Quantum Max Cut on a bipartite graph with 11 vertices and 15 edges

On 11 qubits, hᵢⱼ = (1 − SWAPᵢⱼ)/2 projects on a singlet. Bound the top eigenvalue λ of Σ hᵢⱼ over the 15 edges 1–2, 1–6, 2–3, 2–11, 3–4, 4–5, 4–9, 5–6, 6–7, 7–8, 7–10, 8–9, 8–11, 9–10, 10–11.

Bounds are rounded outwards (lower ones down, upper ones up). Percentages come from the printed bounds, and the share of λ that the matching achieves is rounded down.

Any state's score bounds λ from below. A maximum cut, {1,3,5,7,9,11} | {2,4,6,8,10}, takes every edge, and scores 15/2 as a product state. Singlets on the matching 2–11, 3–4, 5–6, 7–10, 8–9 leave 1/4 on the other edges, and score 5 + 10/4 = 7.5.

From above, a star of d edges has Σh ≤ (d+1)/2, so the positive parts of 2⟨h⟩ − 1 form a fractional matching. Its dual, yᵢ + yⱼ ≥ 1 with y = 1 on {2,4,6,8,10} (0 elsewhere), gives λ ≤ (15 + 5)/2 = 10.

Squares of Hermitian operators are nonnegative, and expand by h² = h and {hᵢⱼ, hᵢₖ} = (hᵢⱼ + hᵢₖ − hⱼₖ)/2. Images are under the 12 symmetries generated by (1 5)(2 4)(9 11), (8 10) and (1 3)(4 6)(7 9).
  (2 − (h₁,₂ + h₂,₃ + h₂,₁₁))² = 4 − 2(h₁,₂ + h₂,₃ + h₂,₁₁) − 0.5(h₁,₃ + h₁,₁₁ + h₃,₁₁), weight 1, 3 images
  (2 − (h₇,₈ + h₈,₉ + h₈,₁₁))² = 4 − 2(h₇,₈ + h₈,₉ + h₈,₁₁) − 0.5(h₇,₉ + h₇,₁₁ + h₉,₁₁), weight 1, 2 images
The weighted sum is ≥ 0, with constant 3×4 + 2×4 = 20. Dropping non-edges, each coefficient of −h should reach 2:
  1–2, 1–6, 2–3, 3–4, 4–5, 5–6: 2
  2–11, 4–9, 6–7: 2
  7–8, 7–10, 8–9, 8–11, 9–10, 10–11: 2
So λ ≤ 20/2 = 10.

Diagonalization certifies 9.5966 ≤ λ ≤ 9.5967. Measured from the lower end, the stars are 4.2% off and these squares 4.2%. At level k of a hierarchy, a semidefinite program finds the best sum of squares of degree-k polynomials in Paulis or swaps:
  Pauli level 1 (13 moments): λ ≤ 15.0001, 56% off
  swap level 1 (151 moments): λ ≤ 9.7394, 1.5% off
  Pauli level 2 (151 moments, 0.1 s): λ ≤ 9.6451, 0.51% off
  swap level 1 plus products of two edges (395 moments, 0.5 s): λ ≤ 9.5999, 0.034% off

Uncertified ⟨h⟩ at swap level 1 (in brackets, the top eigenstate), for one edge of each symmetry class: 0.68 (0.66) on 1–2, 0.59 (0.57) on 2–11, 0.65 (0.65) on 7–8. The relaxation puts 4.002 on the 10 pairs within {7…11}, where a total spin ≥ 1/2 allows (5 − 1)(5 + 3)/8 = 4. That constraint alone gains almost nothing.

Total spin 11/2 scores 0. For each lower total spin S, the top eigenvalue, and its bound from swap level 1 with ⟨hS²⟩ = S(S+1)⟨h⟩ imposed:
  S = 9/2, irrep [10,1], dimension 11 − 1 = 10: x/2 ≈ 2.881, where x³ − 11x² + 34x − 22 = 0; bound 2.888
  S = 7/2, irrep [9,2], dimension 55 − 11 = 44: 5.295; bound 5.540
  S = 5/2, irrep [8,3], dimension 165 − 55 = 110: 7.330; bound 7.600
  S = 3/2, irrep [7,4], dimension 330 − 165 = 165: 8.764; bound 8.980
  S = 1/2, irrep [6,5], dimension 462 − 330 = 132: 9.597; bound 9.736
Only S = 1/2 has a bound reaching λ.

By the printed squares alone, the matching achieves 7.5/10 ≥ 75.0% of λ.